Bazley's bounds for two particles in a two-dimensional trap, with Rydberg-dressed repulsion

Two particles in ℝ² have H = ½(p₁² + p₂² + r₁² + r₂²) + V in oscillator units, with V = 10/(1 + r⁶) at distance r. E is the second level with relative angular momentum 0 (as for bosons) and an unexcited centre of mass.

Bounds are rounded outwards (lower ones down, upper ones up). Gaps come from the printed numbers.

Write the state as f(r) times the free exp(−r²/4). On f, H = 2 + K + V, and means ⟨…⟩ have the weight r exp(−r²/2). Here Krᵏ = k rᵏ − k² rᵏ⁻², so Kr² = −4 + 2r². ⟨Krᵏ⟩ = 0 gives ⟨r²⟩ = 2, ⟨r⁴⟩ = 8, ⟨r⁶⟩ = 48, ⟨r⁸⟩ = 384 and ⟨r¹⁰⟩ = 3840.

K has eigenfunctions f₀ = 1 and f₁ = 1 − (1/2)r², at 0 and 2, and ⟨f₁²⟩ = ⟨1 − r² + (1/4)r⁴⟩ = 1 − 2 + 2 = 1. If P projects on the first n, Schwarz's inequality gives Bazley's V ≥ P(PV⁻¹P)⁻¹P. K plus this smaller operator is an n × n matrix with all other levels untouched, so its levels are lower bounds. V⁻¹ = (1 + r⁶)/10 needs
⟨f₀|1 + r⁶|f₀⟩ = ⟨1 + r⁶⟩ = 1 + 48 = 49
⟨f₀|1 + r⁶|f₁⟩ = ⟨1 − (1/2)r² + r⁶ − (1/2)r⁸⟩ = 1 − 1 + 48 − 192 = −144
⟨f₁|1 + r⁶|f₁⟩ = ⟨1 − r² + (1/4)r⁴ + r⁶ − r⁸ + (1/4)r¹⁰⟩ = 625.
Normalized, V⁻¹ ≈ [[4.900, −14.40], [−14.40, 62.50]], which is inverted before rounding.
For n = 2, inverting and adding K gives [[0.6320, 0.1456], [0.1456, 2.0496]], with second eigenvalue 1.3408 + √(0.7088² + 0.1456²) ≈ 2.064 < 4, so E − 2 ≥ 2.064.

Rayleigh–Ritz in the same functions gives upper bounds. Here are the bounds on E − 2, with gaps relative to V's shift of this level, about 1.57.
n | lower | upper | gap
2 | 2.064 | 7.081 | 320%
3 | 2.382 | 3.600 | 78%
4 | 2.993 | 3.599 | 39%
8 | 3.506 | 3.583 | 4.9%
16 | 3.545 | 3.575 | 1.9%
32 | 3.5726 | 3.5741 | 0.096%
Inner projections and Rayleigh–Ritz on 24 powers of r, odd ones included (0.30 s), give 3.573971 ≤ E − 2 ≤ 3.574050. Altogether 5.573971 ≤ E ≤ 5.574050.